Extinction rate of a population with infection, hopping and gap filling

Each site of an infinite chain is empty (0) or holds a particle (1). Strings of adjacent sites change as follows:
1 → 0 at rate 1
10 → 11 and 01 → 11 at rate 0.25 each
10 → 01 and 01 → 10 at rate 1 each
101 → 111 at rate 0.75
Bound the gap α above the empty state: the supremum of the rates at which the mean particle number decays exponentially from every finite start.

Bounds are rounded outwards (lower ones down, upper ones up). The percentage width comes from the printed bounds.

Let [w] count the occurrences of a pattern w, with * for any site, and let a prime denote the expected rate of change. Empty sites can be eliminated, as in [10] = [1] − [11]. Then
[1]′ = −0.5[1] − 0.5[11] + 0.75[1*1] − 0.75[111]
[11]′ = 0.5[1] − 4.5[11] + 4[1*1] − 2[111]
[1*1]′ = 2.5[11] − 6[1*1] − 0.5[111] + 2.5[1**1] + 0.5[1*11] + 0.5[11*1] − 1.5[1111]
[111]′ = 0.5[11] + 1.25[1*1] − 6.75[111] + 2[1*11] + 2[11*1] − 2[1111]

Lower bounds. These equations need not close. It is enough to find a combination F, at least a multiple of the particle number, with F′ ≤ −γF in every finite configuration; then α ≥ γ.
- F = [1] has F′ = −0.5[1] − 0.5[11] + 0.75[1*1] − 0.75[111]. On the configurations 1, 11, 101, 111, 1001, 1011, 1101, 1111, −F′/F is 0.50, 0.75, 0.13, 0.83, 0.50, 0.42, 0.42, 0.88. In general −F′ + 0.25F = 1.25[11] + 0.75[001] ≥ 0, which does not show decay.
- F = 6[1] − [11] = 5[1] + [01] has F′ = −3.5[1] + 1.5[11] + 0.5[1*1] − 2.5[111]. On the configurations 1, 11, 101, 111, 1001, 1011, 1101, 1111, −F′/F is 0.58, 0.50, 0.54, 0.59, 0.58, 0.50, 0.50, 0.64. In general −F′ − 0.45F = 0.025[1] + 0.5[001] + 0.275[010] + 1.725[111] ≥ 0, so α ≥ 0.45.
- F = 100[1] − 14[11] + [1*1] − 7[111] = 80[1] + 20[01] + 6[011] + [101] has F′ = −57[1] + 12[11] + 4.25[1*1] − 0.25[111] + 2.5[1**1] − 13.5[1*11] − 13.5[11*1] + 12.5[1111]. On the configurations 1, 11, 101, 111, 1001, 1011, 1101, 1111, −F′/F is 0.57, 0.55, 0.55, 0.54, 0.56, 0.58, 0.58, 0.57. In general −F′ − 0.52F = 0.23[1] + 0.745[11] + 2.5[0001] + 2.27[0010] + 1.575[0110] + 8.73[1011] + 11[1101] + 10.425[1111] ≥ 0, so α ≥ 0.52.

Upper bounds. Ending the process once its particles span more than 3 sites only speeds the decay. The shapes 1, 11, 101, 111 then have the generator G = [[−1.5,0.5,0,0], [2,−4.5,2,0.5], [2,2,−7.75,1.25], [0,2,1,−5.5]]. The vector f = (21, 22, 15, 13) has −Gf = (20.5, 20.5, 14, 12.5) ≤ 0.977f, so α ≤ 0.977. Widths 2, 4, 6, 9, 12 with f optimized give 1.20, 0.822, 0.670, 0.591, 0.5685 (the last in 4 s).

An F with F′ ≥ −γF likewise gives α ≤ γ. Linear programs over the patterns up to each length, verified in integers, give:
length | α ≥ | α ≤ | seconds
1 | fails (≈ −0.25) | 1.00 | 0.2
2 | 0.465 | 0.724 | 0.2
3 | 0.530 | 0.620 | 0.2
4 | 0.550 | 0.587 | 0.2
5 | 0.5569 | 0.572 | 0.3
6 | 0.5591 | 0.5652 | 0.7
8 | 0.5603 | 0.5615 | 10

So 0.5603 ≤ α ≤ 0.5615, a width of 0.21% of the upper bound. Of the lengths tried, 2 is the first to prove exponential extinction.